Onsager's bound for Tb¹⁵⁺

In atomic units and in the continuum, 50 electrons around a fixed charge 65 have H = Σ (pᵢ²/2 − 65/rᵢ) + Σ 1/rᵢⱼ, with 1225 pairs. Bound the lowest energy E.

Final and intermediate bounds are rounded outwards (lower ones down, upper ones up), with their coefficients rounded in the safe direction. Gaps and percentages come from the printed numbers.

1. Bare shells. The repulsion is positive and can be dropped. The levels −4225/(2n²), with 2n² places each, fill as 2, 8, 18, 22, so E ≥ −(4225/2)·(2 + 8/4 + 18/9 + 22/16) = −249275/16 ≥ −15580.

2. Screened shells. Let v = δ/(e^(δr) − 1). Lowering the centrifugal 1/r² to v² + δv makes −65v solvable (Eckart), with levels −(65/n − nδ/2)²/2 for all ℓ < n. Once n²δ ≥ 130 a level counts as 0, which is higher. Their filled sum is at least
S = −(65 − δ/2)² − 4(65/2 − δ)² − 9(65/3 − 3δ/2)² − 11(65/4 − 2δ)² = −249275/16 + 1625δ − 137δ²/2.
A cloud with potential Q(1/r − v) turns p²/2 − 65/r into Q/65 of the screened operator plus 1 − Q/65 of the bare one, and each is filled separately.

3. Onsager's inequality. The kernel (1 − e^(−μr))/r < 1/r is positive definite, and completing its square about a potential u(r)/r with u(0) = 0 gives Σ 1/rᵢⱼ ≥ Σ u(rᵢ)/rᵢ − ½∫(u′² + u″²/μ²)dr − 25μ. For u = Q(1 − rv) the integral term is Q²(δ + δ³/(5μ²))(15 − π²)/36, and (15 − π²)/36 < 1/7. The best μ/δ is near (2Q²/875)^(1/3). Here and below, the rows show the best Q from a scan of integers, and a few others.
Q = 25, μ = 1.1δ: E ≥ (5/13)S − (8/13)·15580 − (625/7 + 625/(35·1.1²) + 50·1.1/2)δ ≥ −15580 + 493.4δ − 26.35δ², at least −13271 for δ = 9.4.
Q = 37, μ = 1.5δ: E ≥ (37/65)S − (28/65)·15580 − (1369/7 + 1369/(35·1.5²) + 50·1.5/2)δ ≥ −15580 + 674.5δ − 39.00δ², at least −12664 for δ = 8.6.
Q = 50, μ = 1.8δ: E ≥ (10/13)S − (3/13)·15580 − (2500/7 + 2500/(35·1.8²) + 50·1.8/2)δ ≥ −15580 + 825.8δ − 52.70δ², at least −12346 for δ = 7.8.
Q = 57, μ = 2δ: E ≥ (57/65)S − (8/65)·15580 − (3249/7 + 3249/(35·2²) + 50·2/2)δ ≥ −15580 + 887.6δ − 60.07δ², at least −12302 for δ = 7.4.

4. A trial state. For this bound, take the filling 1s² 2p⁶ 2s² 3d¹⁰ 3s² 3p⁶ 4f¹⁴ 4s² 4p⁶, which needn't be the atom's own. Average over determinants and drop exchange. By Newton's theorem each pair repels by at most ⟨1/r⟩ of its later member, so each subshell sees a point charge Z* and can be hydrogenic. Within a nodeless one there is a further factor 1 − C(4n, 2n)/16ⁿ, at most 5/8 for 1s, 0.73 for 2p, 0.78 for 3d and 0.81 for 4f. Some combination of hydrogenic 2p, 3p and 4p is orthogonal to the 2p and 3p already chosen, and serves as 4p with energy at most −Z*²/32; likewise for 2s, 3s, 3p and 4s.
1s²: Z* = 65 − 5/16 = 64.6875, energy −2·64.6875²/2 ≤ −4184
2p⁶: Z* = 65 − 2 − 2.5·0.73 = 61.175, energy −6·61.175²/8 ≤ −2806
2s²: Z* = 65 − 8 − 0.5 = 56.5, energy −2·56.5²/8 ≤ −798
3d¹⁰: Z* = 65 − 10 − 4.5·0.78 = 51.49, energy −10·51.49²/18 ≤ −1472
3s²: Z* = 65 − 20 − 0.5 = 44.5, energy −2·44.5²/18 ≤ −220
3p⁶: Z* = 65 − 22 − 2.5 = 40.5, energy −6·40.5²/18 ≤ −546
4f¹⁴: Z* = 65 − 28 − 6.5·0.81 = 31.735, energy −14·31.735²/32 ≤ −440
4s²: Z* = 65 − 42 − 0.5 = 22.5, energy −2·22.5²/32 ≤ −31
4p⁶: Z* = 65 − 44 − 2.5 = 18.5, energy −6·18.5²/32 ≤ −64
The sum gives E ≤ −10561.

Result: −12302 ≤ E ≤ −10561. Relative to the trial state's total binding, 10561, the gaps are 47.5% (no repulsion) and 16.5% (Onsager). Screening with Q = 57 closes 65.3% of the first gap.

Uncertified slack: at Q = 57 and δ = 7.4 the true one-particle levels are 1s² −1907.6, 2s² −341.2, 2p⁶ −337.3, 3s² −77.4, 3p⁶ −73.9, 3d¹⁰ −66.6, 4s² −14.2, 4p⁶ −12.0, 4d¹⁰ −7.6, 5s² −4.4, 5p² −3.8. They sum to about −7978, against (57/65)S − (8/65)·15580 ≈ −8324, so step 2 loses 346. A numerical mean field with exchange gives −11156, which is 595 below the trial bound. That leaves 800 of the gap 1741 to Onsager's step and that estimate's own error.

Rescaling step 1 shows that a state with kinetic energy T has a nuclear attraction of at most 2√(15580T). In the state of energy E, T = −E ≥ 10561 by the virial theorem, and the repulsion is the attraction less 2T. That falls with T here, so ⟨Σ 1/rᵢⱼ⟩ ≤ 2√(15580·10561) − 2·10561 ≤ 4540.

Second case. Onsager's bound for Os²⁶⁺. 50 electrons around a fixed charge 76 have H = Σ (pᵢ²/2 − 76/rᵢ) + Σ 1/rᵢⱼ, with 1225 pairs.

1. Bare shells. The levels −2888/n², with 2n² places each, fill as 2, 8, 18, 22, so E ≥ −2888·(2 + 8/4 + 18/9 + 22/16) ≥ −21300.

2. Screened shells. Their filled sum is at least
S = −(76 − δ/2)² − 4(38 − δ)² − 9(76/3 − 3δ/2)² − 11(19 − 2δ)² = −21299 + 1900δ − 137δ²/2.

3. Onsager's inequality. The kernel (1 − e^(−μr))/r < 1/r is positive definite, and completing its square about a potential u(r)/r with u(0) = 0 gives Σ 1/rᵢⱼ ≥ Σ u(rᵢ)/rᵢ − ½∫(u′² + u″²/μ²)dr − 25μ. The best μ/δ is near (2Q²/875)^(1/3).
Q = 25, μ = 1.1δ: E ≥ (25/76)S − (51/76)·21300 − (625/7 + 625/(35·1.1²) + 50·1.1/2)δ ≥ −21300 + 493.4δ − 22.54δ², at least −18600 for δ = 11.
Q = 37, μ = 1.5δ: E ≥ (37/76)S − (39/76)·21300 − (1369/7 + 1369/(35·1.5²) + 50·1.5/2)δ ≥ −21300 + 674.5δ − 33.35δ², at least −17890 for δ = 10.
Q = 50, μ = 1.8δ: E ≥ (25/38)S − (13/38)·21300 − (2500/7 + 2500/(35·1.8²) + 50·1.8/2)δ ≥ −21300 + 825.8δ − 45.07δ², at least −17520 for δ = 9.2.
Q = 58, μ = 2δ: E ≥ (29/38)S − (9/38)·21300 − (3364/7 + 3364/(35·2²) + 50·2/2)δ ≥ −21300 + 895.4δ − 52.28δ², at least −17470 for δ = 8.6.

4. A trial state.
1s²: Z* = 76 − 5/16 = 75.6875, energy −2·75.6875²/2 ≤ −5728
2p⁶: Z* = 76 − 2 − 2.5·0.73 = 72.175, energy −6·72.175²/8 ≤ −3906
2s²: Z* = 76 − 8 − 0.5 = 67.5, energy −2·67.5²/8 ≤ −1139
3d¹⁰: Z* = 76 − 10 − 4.5·0.78 = 62.49, energy −10·62.49²/18 ≤ −2169
3s²: Z* = 76 − 20 − 0.5 = 55.5, energy −2·55.5²/18 ≤ −342
3p⁶: Z* = 76 − 22 − 2.5 = 51.5, energy −6·51.5²/18 ≤ −884
4f¹⁴: Z* = 76 − 28 − 6.5·0.81 = 42.735, energy −14·42.735²/32 ≤ −798
4s²: Z* = 76 − 42 − 0.5 = 33.5, energy −2·33.5²/32 ≤ −70
4p⁶: Z* = 76 − 44 − 2.5 = 29.5, energy −6·29.5²/32 ≤ −163
The sum is −15199, and rounding up, E ≤ −15190.

Result: −17470 ≤ E ≤ −15190. Relative to the trial state's total binding, 15190, the gaps are 40.2% (no repulsion) and 15.0% (Onsager). Screening with Q = 58 closes 62.7% of the first gap.

Uncertified slack: at Q = 58 and δ = 8.6 the true one-particle levels are 1s² −2646, 2s² −501, 2p⁶ −496, 3s² −134, 3p⁶ −130, 3d¹⁰ −121, 4s² −38, 4p⁶ −35, 4d¹⁰ −30, 4f⁴ −20. They sum to about −12194, against (29/38)S − (9/38)·21300 ≈ −12696, so step 2 loses 502. A numerical mean field with exchange gives −15987, which is 797 below the trial bound. That leaves 981 of the gap 2280 to Onsager's step and that estimate's own error.